Closed-form bounds for a 16-site piece of the square lattice in the Hubbard model

The sites, with one orbital each, lie on a square grid:

 1   2
 3   4   5   6   7
 8       9  10  11
12  13  14  15
        16

The 20 nearest-neighbour bonds are 1–2, 3–4–5–6–7, 9–10–11, 12–13–14–15, 1–3, 2–4, 3–8, 5–9, 6–10, 7–11, 8–12, 9–14, 10–15 and 14–16. The Hamiltonian is H = −t Σ hᵢⱼ + U Σ nᵢ↑nᵢ↓, where hᵢⱼ = Σσ (c†ᵢσ cⱼσ + h.c.) hops along a bond. Here t = 1 and U = 2, so energies are in units of t.

We bracket E₀, the lowest energy of this finite lattice model with 16 electrons, from the bond graph and its spectrum. Working figures are rounded, while bounds come from interval arithmetic.

Bounds are rounded outwards (lower ones down, upper ones up), and working figures to the nearest. Gaps and percentages come from the printed bounds.

The graph is bipartite, with the nine sites 1, 4, 6, 8, 9, 11, 13, 15 and 16 on one sublattice and seven on the other, so by Lieb's theorem the ground state has spin 1. Its adjacency matrix A has two zero eigenvalues, and the others are ±x, where y = x² solves y⁷ − 20y⁶ + 147y⁵ − 500y⁴ + 813y³ − 598y² + 168y − 12 = 0. So x = 2.8152, 2.2367, 1.9153, 1.3646, 1.0147, 0.6370 and 0.3257. Dropping the repulsion gives E₀ ≥ −2Σx ≥ −20.619.

At half filling the repulsion equals Σ(nᵢ − 1)². Give each site all of its repulsion and half of each hop. Its d neighbours act as one orbital with hopping √d/2, so that star's lowest energy is 0.5 − √(0.25 + d). With one of degree 1, eight of degree 2, five of degree 3 and two of degree 4, E₀ ≥ −0.6181 − 8×1.0000 − 5×1.3028 − 2×1.5616 = −18.2553.

Langer and Mattis's bound splits H − 8 by spin, into two copies of Tσ + 0.5Σsᵢ(nᵢσ − ½), where Tσ is one spin's hopping and sᵢ = 2nᵢ,−σ − 1 = ±1 is conserved. With s the diagonal matrix of those signs, each is at least −½tr√(A² + 0.25 − 0.5(As + sA)). Changing sign on one sublattice reverses only the last term, so by concavity it can be dropped:
E₀ ≥ 8 − tr√(A² + 0.25) ≈ 8 − 2(2.8593 + 2.2919 + 1.9795 + 1.4533 + 1.1312 + 0.8098 + 0.5967) − 2×0.5 = −15.2434, and the certified bound is E₀ ≥ −15.244.

Counting closed walks avoids the eigenvalues. From tr A² = 40, Jensen's inequality gives E₀ ≥ 8 − 16√(5/2 + 0.25) ≥ −18.533. The graph has 20 bonds, 35 two-bond paths, 58 three-bond paths, 13 three-armed stars, four 4-cycles, 15 tailed 4-cycles and two 6-cycles, so tr A⁴ = 2×20 + 4×35 + 8×4 = 212 and tr A⁶ = 2×20 + 12×35 + 6×58 + 12×13 + 48×4 + 12×15 + 12×2 = 1360. The Gauss rule with these moments of y = x² has nodes at the roots of 112y² − 830y + 591, 0.798 and 6.613, with weights 11.317 and 4.683. It can only overestimate √(y + 0.25), whose fourth derivative is negative, so E₀ ≥ −15.854, which recovers 81% of the 3.289 that Jensen lost.

For upper bounds, let the two spins fill the negative levels of −A with opposite staggered potentials ±Δ. At Δ = 0.5, with ω = √(x² + Δ²), each eigenvalue ±x contributes −x²/ω to the hopping energy and Δ/ω to the total staggered moment.

x | eigenvalues | ω | x²/ω | Δ/ω
2.8152 | 2 | 2.8593 | 2.7718 | 0.1749
2.2367 | 2 | 2.2919 | 2.1828 | 0.2182
1.9153 | 2 | 1.9795 | 1.8532 | 0.2526
1.3646 | 2 | 1.4533 | 1.2813 | 0.3440
1.0147 | 2 | 1.1312 | 0.9102 | 0.4420
0.6370 | 2 | 0.8098 | 0.5011 | 0.6174
0.3257 | 2 | 0.5967 | 0.1778 | 0.8379
0.0000 | 2 | 0.5000 | 0.0000 | 1.0000

The hopping energy is −19.3564, and the moment per site is m = 0.48588. Each site's double occupancy is (1 − mᵢ²)/4, and uneven moments only lower the total, so this spin-density wave's repulsion is at most 8(1 − m²) ≈ 6.1114, and E₀ ≤ −13.244. A self-consistent unrestricted determinant reaches −13.324, with |n↑ − n↓| = 0.67 (16), 0.59 (15), 0.57 (1), 0.55 (11), 0.53 (9), 0.52 (2), 0.51 (6), 0.48 (4), 0.47 (7), 0.42 (13), 0.40 (3), 0.37 (8, 10), 0.35 (12), 0.30 (5) and 0.27 (14) on the sites in brackets.

A product of singlets puts the two-electron ground state on 2–4, 3–8, 5–9, 7–11, 10–15, 12–13 and 14–16 (1 − √5 = −1.2361 each), and leaves one electron on each of sites 1 and 6. The other 13 bonds average to zero, so E₀ ≤ −8.652.

With the unrestricted determinant, −15.244 ≤ E₀ ≤ −13.324, a gap of 14% of that state's binding energy from separate sites. Redoing the closed-form constructions at other U gives:

U | E₀ ≥ | ≤ spin-density wave | ≤ product of singlets | gap to the best of these
0.5 | −18.987 | −18.658 | −12.358 | 1.8%
1 | −17.572 | −16.735 | −10.930 | 5.0%
4 | −11.904 | −8.641 | −5.798 | 38%
8 | −8.025 | −4.796 | −3.304 | 67%
16 | −4.652 | −2.473 | −1.723 | 88%